At which order in the interaction does each density-matrix bound fail? Acetyl fluoride (C₂H₃FO) with C1–H3 at 1.6 Å, (8e, 8o)

The model geometry is Cs, with these bond lengths in Å: C1–C2 1.48; C2–F 1.37; C2–O 1.18; C1–H1, C1–H2 1.09; C1–H3 1.09. Angles: F–C2–C1 110°, O–C2–C1 131°, H3–C1–C2 110°, H1–C1–C2 109°. Dihedrals: H1–C1–C2–F 59°, H3–C1–C2–F 180°, O–C2–C1–H3 0°. From there C1–H3 is set to 1.6 Å, the pieces moving rigidly. H is the Coulomb Hamiltonian of 8 electrons in the 8 active orbitals of a ¹A′ CASSCF/cc-pVDZ solution, with 12 inner orbitals (10 a′, 2 a″) kept full. The orbitals listed are the canonical Hartree–Fock orbitals of this H. This finite model is defined by its integrals in double precision, and its lower bounds say nothing about the continuum.

Orbitals (Cs labels; main atomic weights):
1 (a′): σ(C2–O); O 2p 55%, C2 2s 23%
2 (a′): σ(C1–C2); C2 2p 36%, C1 2p 32%, O 2p 10%
3 (a″): π(C2–O); O 2p 67%, C2 2p 31%
4 (a′): σ(C1–H3); H3 1s 47%, C1 2p 46%
5 (a′): σ*(C1–H3); H3 1s 52%, C1 2p 37%
6 (a″): π*(C2–O); C2 2p 59%, O 2p 31%
7 (a′): σ*(C1–C2); C2 2s 37%, C1 2p 33%
8 (a′): σ*(C2–O); C2 2p 39%, O 2p 20%, O 2s 14%, non-valence 12%

The determinant Φ with occupations |22220000⟩ lies at −251.7306 hartree. E is H's lowest singlet eigenvalue, in millihartree (mEh) from there, and −E will be called the correlation energy. Now let F be Φ's Fock operator and H(λ) = F + λ(H − F), with integrals again in double precision. E(λ) is its lowest singlet eigenvalue minus ⟨Φ|H(λ)|Φ⟩. How do the lower bounds on E(λ)/λ² depend on λ?

Energy bounds are rounded outwards (lower ones down, upper ones up). The gaps and percentages that follow come from the printed numbers.

⟨H⟩ is linear in the one- and two-electron density matrices (the moments), so its minimum under conditions that every state obeys is a lower bound, here certified in interval arithmetic. The minimizing moments are called the optimum. With annihilators a, occupations n = a†a and their total N, ⟨B†B⟩ ≥ 0 for any linear combination B of monomials aa (D), a†a† (Q) or a†a (G). For aaa (T1) or a†aa (T2), the three-electron terms cancel in ⟨B†B + BB†⟩ ≥ 0. The moments are spin-invariant, and obey the sum rules ⟨X(N − 8)⟩ = ⟨XS_z⟩ = 0 for X = 1 or a†a.

The orbital energies are −1005, −756, −558, −495, 248, 332, 693, 1116 mEh. As λ → 0, E/λ² tends to the MP2 energy. In it, moving electrons i,j → a,b gives −c(x² + y² − xy)/Δ, with the repulsion integrals x = (i,a|j,b) and y = (i,b|j,a), the rise Δ in orbital energies, and c = 1, 2 or 4 orderings of the indices. The largest terms are:
3,3 → 6,6: (3,6|3,6) = 181, so −181²/1780 = −18.4
4,4 → 5,5: (4,5|4,5) = 165, so −165²/1486 = −18.3
1,3 → 6,8: (1,6|3,8) = −23 and (1,8|3,6) = −118, so −4×(23² + 118² − 23×118)/3011 = −15.6
2,3 → 6,8: (2,6|3,8) = 5 and (2,8|3,6) = 76, so −4×(5² + 76² − 5×76)/2762 = −7.9
2,2 → 7,7: (2,7|2,7) = 128, so −128²/2898 = −5.7
1,3 → 6,7: (1,6|3,7) = −22 and (1,7|3,6) = −64, so −4×(22² + 64² − 22×64)/2588 = −4.9
1,1 → 8,8: (1,8|1,8) = 132, so −132²/4242 = −4.1
From unrounded integrals, all terms add up to −92.55 (uncertified).

Bounds on E/λ², from above by the numerically exact full-CI state Ψ, with each gap as a share of that correlation energy. Pauli caps each spin orbital at one electron, and – was not solved. At λ = 2, the lowest state is no longer one that resembles Φ.
λ | weight of Φ | upper | D+Pauli | DQ | DG | DQG | DQG+T1 | DQG+T1+T2
1/32 | 0.99996 | −93.222 | −104850 (112373%) | −448 (381%) | −100.00 (7.3%) | −97.26 (4.3%) | −93.949 (0.78%) | –
1/16 | 0.99983 | −93.904 | −53093 (56440%) | −444 (373%) | −100.75 (7.3%) | −97.99 (4.4%) | −94.629 (0.77%) | –
1/8 | 0.9993 | −95.3133 | −27198 (28435%) | −436 (357%) | −102.31 (7.3%) | −99.52 (4.4%) | −96.039 (0.76%) | −95.3143 (0.0010%)
1/4 | 0.9970 | −98.3172 | −14211 (14354%) | −424 (331%) | −105.66 (7.5%) | −102.82 (4.6%) | −99.080 (0.78%) | −98.3225 (0.0054%)
1/2 | 0.9859 | −105.2237 | −7631 (7152%) | −408 (288%) | −113.51 (7.9%) | −110.59 (5.1%) | −106.214 (0.94%) | −105.2571 (0.032%)
1 | 0.916 | −124.471 | −4228 (3297%) | −712 (472%) | −135.90 (9.2%) | −132.97 (6.8%) | −126.88 (1.9%) | −124.725 (0.20%)
2 | 0.007 | −222.812 | −2493 (1019%) | −1634 (633%) | −244.6 (9.8%) | −238.44 (7.0%) | −228.92 (2.7%) | −224.264 (0.65%)
−1/2 | 0.9918 | −83.3763 | −11188 (13319%) | −557 (568%) | −89.49 (7.3%) | −87.17 (4.6%) | −84.417 (1.2%) | −83.3892 (0.015%)
−1 | 0.973 | −76.2965 | −6498 (8417%) | −1475 (1833%) | −82.48 (8.1%) | −80.65 (5.7%) | −77.969 (2.2%) | −76.3781 (0.11%)
seconds at λ = 1 | – | – | 0.3 | 0.3 | 0.5 | 0.5 | 1.1 | 7.2

If a gap in E goes as λᵖ, then doubling λ multiplies the gap in E/λ² by 2ᵖ⁻².
conditions | λ | p
D+Pauli | 1/32 to 1/16 | 2 + log₂(52999.096/104756.778) = 1.0
DQ | 1/32 to 1/16 | 2 + log₂(350.096/354.778) = 2.0
DG | 1/32 to 1/16 | 2 + log₂(6.846/6.778) = 2.0
DQG | 1/32 to 1/16 | 2 + log₂(4.086/4.038) = 2.0
DQG+T1 | 1/32 to 1/16 | 2 + log₂(0.725/0.727) = 2.0
DQG+T1+T2 | 1/4 to 1/2 | 2 + log₂(0.0334/0.0053) = 4.7
To judge by these couplings: D+Pauli fails already at first order; DQ, DG, DQG and DQG+T1 get the second-order (MP2) term wrong; DQG+T1+T2 has an error that falls much faster than λ².

An eigenvalue is the least value of a condition's mean square over B with coefficients of norm 1. These are uncertified, like the moments below (– if above −10⁻⁵).
λ | 1/8 | 1/4 | 1/2 | 1 | 2 | −1/2 | −1
G at the DQ optimum | −0.013 | −0.051 | −0.19 | −1.8 | −3.0 | −0.28 | −3.0
T1 at the DQG optimum | −0.00004 | −0.00019 | −0.00095 | −0.0059 | −0.078 | −0.00066 | −0.0025
T2 at the DQG optimum | −0.00007 | −0.00027 | −0.0013 | −0.0076 | −0.098 | −0.0016 | −0.0053

At λ = 1/4, the DQ optimum violates G, for example on orbital 5 [σ*(C1–H3)]. For B = a†₅↑a₅↓, B†B = (1−n₅↑)n₅↓ = n₅↓ − n₅↑n₅↓ has the rounded mean 0.000 in Ψ, but −0.003 in that optimum.

At λ = 1/4, the DQG optimum violates T1, for example on orbitals 3 [π(C2–O)], 4 [σ(C1–H3)] and 6 [π*(C2–O)]. For B = a₆↑a₄↓a₃↑ (braces are anticommutators), {B†, B} = n₃↑n₄↓n₆↑ + (1−n₃↑)(1−n₄↓)(1−n₆↑) = 1 − n₃↑ − n₄↓ − n₆↑ + n₃↑n₄↓ + n₃↑n₆↑ + n₄↓n₆↑ has the mean 0.00003 in Ψ, but −0.00004 in that optimum.

At λ = 1/4, the DQG optimum violates T2, for example on orbitals 3 [π(C2–O)], 6 [π*(C2–O)] and 7 [σ*(C1–C2)]. For B = a†₇↓a₆↑a₃↑, {B†, B} = n₃↑n₆↑(1−n₇↓) + (1−n₃↑)(1−n₆↑)n₇↓ = n₇↓ + n₃↑n₆↑ − n₃↑n₇↓ − n₆↑n₇↓ has the mean 0.00003 in Ψ, but −0.00006 in that optimum.

At λ = 2, the DQ optimum violates G, for example on orbitals 2 [σ(C1–C2)], 3 [π(C2–O)] and 7 [σ*(C1–C2)]. Take B₁ = a†₂↑a₃↓ and B₂ = a†₇↑a₃↓.
rounded mean of | Ψ | DQ
B₁†B₁ = (1−n₂↑)n₃↓ = n₃↓ − n₂↑n₃↓ | 0.060 | −0.031
B₂†B₂ = n₃↓(1−n₇↑) = n₃↓ − n₃↓n₇↑ | 0.432 | −0.181
B₁†B₂ = −n₃↓a†₇↑a₂↑ | −0.042 | 0.601
The last column's −0.181 for B₂ is already impossible, and the cross term makes it worse. For B = B₁ − B₂, ⟨B†B⟩ = −0.031 − 0.181 − 2×0.601 = −1.414, against 0.576 in Ψ.

At λ = −1, the DG optimum violates Q, for example on orbitals 3 [π(C2–O)], 4 [σ(C1–H3)], 5 [σ*(C1–H3)] and 6 [π*(C2–O)]. Take B₁ = a†₅↑a†₅↓, B₂ = a†₄↑a†₄↓ and B₃ = a†₃↑a†₆↓.
rounded mean of | Ψ | DG
B₁†B₁ = (1−n₅↑)(1−n₅↓) = 1 − n₅↑ − n₅↓ + n₅↑n₅↓ | 0.9925 | 0.9921
B₂†B₂ = (1−n₄↑)(1−n₄↓) = 1 − n₄↑ − n₄↓ + n₄↑n₄↓ | 0.0059 | 0.0057
B₃†B₃ = (1−n₃↑)(1−n₆↓) = 1 − n₃↑ − n₆↓ + n₃↑n₆↓ | 0.0045 | 0.0048
B₁†B₂ = a₅↓a₅↑a†₄↑a†₄↓ = a†₄↑a†₄↓a₅↓a₅↑ | 0.0758 | 0.0778
B₁†B₃ = a₅↓a₅↑a†₃↑a†₆↓ = a†₃↑a†₆↓a₅↓a₅↑ | 0.0000 | 0.0000
B₂†B₃ = a₄↓a₄↑a†₃↑a†₆↓ = a†₃↑a†₆↓a₄↓a₄↑ | 0.0000 | 0.0027
For B = B₁ − 10B₂ + 4B₃, the last column gives ⟨B†B⟩ = 0.9921 + 100×0.0057 + 16×0.0048 − 20×0.0778 + 8×0.0000 − 80×0.0027 = −0.1331, against 0.1385 in Ψ.

The DQ gap is 51 times the DG gap with repulsion (λ = 1), and 226 times it with attraction (λ = −1).